Si–H stretches of fluoro(chloromethyl)silane with 2 quanta

In fluoro(chloromethyl)silane (SMILES F[SiH2]CCl), with the dihedral Cl–C–Si–F near 180°, take 2 Si–H bonds that share their Si atom, namely those of the SiH₂ group, and no other motion. With Δrᵢ a bond's extension and Morse parameters a = 1.46 Å⁻¹, let xᵢ = aᵢΔrᵢ ∈ ℝ, pᵢ = −i∂/∂xᵢ and yᵢ = 1 − exp(−xᵢ). Masses, angles and B3LYP/def2-SVP force constants, rounded, give in cm⁻¹

H = 36.9(p₁² + p₂²) − 0.96p₁p₂ + 35000(y₁² + y₂²) + 590y₁y₂.

With eigenvalues E₀ ≤ E₁ ≤ … counted by multiplicity, enclose the cluster E₃ to E₅, in which the bonds share 2 quanta. All claims are about this model, not about experiment.

Bounds, including derived ones and the highest Ritz value, are rounded outwards (lower ones down, upper ones up), and the fraction paid for each cross term is rounded up. Percentages come from the printed numbers.

Uncoupled, the Morse levels are 2272.884(v + ½) − 36.9(v + ½)². In products of those states the cluster's diagonal energies are 6579.6 for |20⟩, |02⟩; 6654.0 for |11⟩. Moving one quantum gives elements such as ⟨20|H|11⟩ = −6.8; for harmonic bonds 1 and 2 with a single quantum it would be −0.48·30.80 + 295/30.80 = −5.2, where 30.80 is √(35000/36.9). The eigenvalues of this block are the usual local-mode estimate, and are not bounds.

To count levels, pay for each cross term out of its two squares (2|ab| ≤ a² + b²). That leaves 0.986 of the pᵢ² terms and 0.991 of the yᵢ² terms, so H is at least a sum of Morse oscillators with levels 2246.738(v + ½) − 36.3834(v + ½)². It gives E₃ ≥ 6503.7, which is 74.1 too low. But it has just 6 states with at most 2 quanta, and the lowest of the others, |03⟩, proves E₆ ≥ 8532.1.

That is 1877 above the highest Ritz value in those 6 products, 6655.36, so Temple's inequality, with that Ritz vector's variance, gives E₅ ≥ 6654.19. For the other levels it would divide by spacings inside the cluster. Lehmann's method needs only the outer gap: if (H − λ)(H − 8532.1) is negative on a j-dimensional space, then E_(6−j) > λ. The table gives the distance between Lehmann's and Ritz's bounds before rounding (but with their floating-point margins), for three levels and for the widest in the cluster, which is also given relative to the cluster's spread of 77.0.

quanta in the basis | functions | E₀ | E₃ | E₅ | widest | widest/spread | time
≤ 2 | 6 | 0.0060 | 0.85 | 1.2 | 1.2 | 1.6% | 20 ms
≤ 4 | 15 | 2.3×10⁻⁵ | 0.096 | 0.10 | 0.10 | 0.13% | 20 ms
≤ 6 | 28 | 2.2×10⁻⁷ | 0.00087 | 0.00075 | 0.00087 | 0.0011% | 30 ms
≤ 8 | 45 | 2.7×10⁻⁸ | 1.1×10⁻⁵ | 9.7×10⁻⁶ | 1.1×10⁻⁵ | 1.4×10⁻⁵% | 30 ms

The best enclosures are 2254.46008 ≤ E₀ ≤ 2254.46009 and the following. The last column is the Ritz state's weight on products with all quanta in one bond, uncertified.

level | enclosure | block's eigenvalue | which is | weight
E₃ | [6577.80435, 6577.80437] | 6578.190 | too high | 0.98
E₄ | [6579.35583, 6579.35586] | 6579.739 | too high | 1.00
E₅ | [6654.84987, 6654.84989] | 6655.229 | too high | 0.02

The same calculation encloses the lower clusters. The lowest 2 levels of a cluster span [9.9069, 9.9070] with 1 quantum and [1.5514, 1.5516] with 2. So for these Si–H bonds the span provably shrinks from 1 to 2 quanta.

Gaps and ratios use the printed bounds unless stated. Intermediate decimals and uncertified values are each rounded from full precision.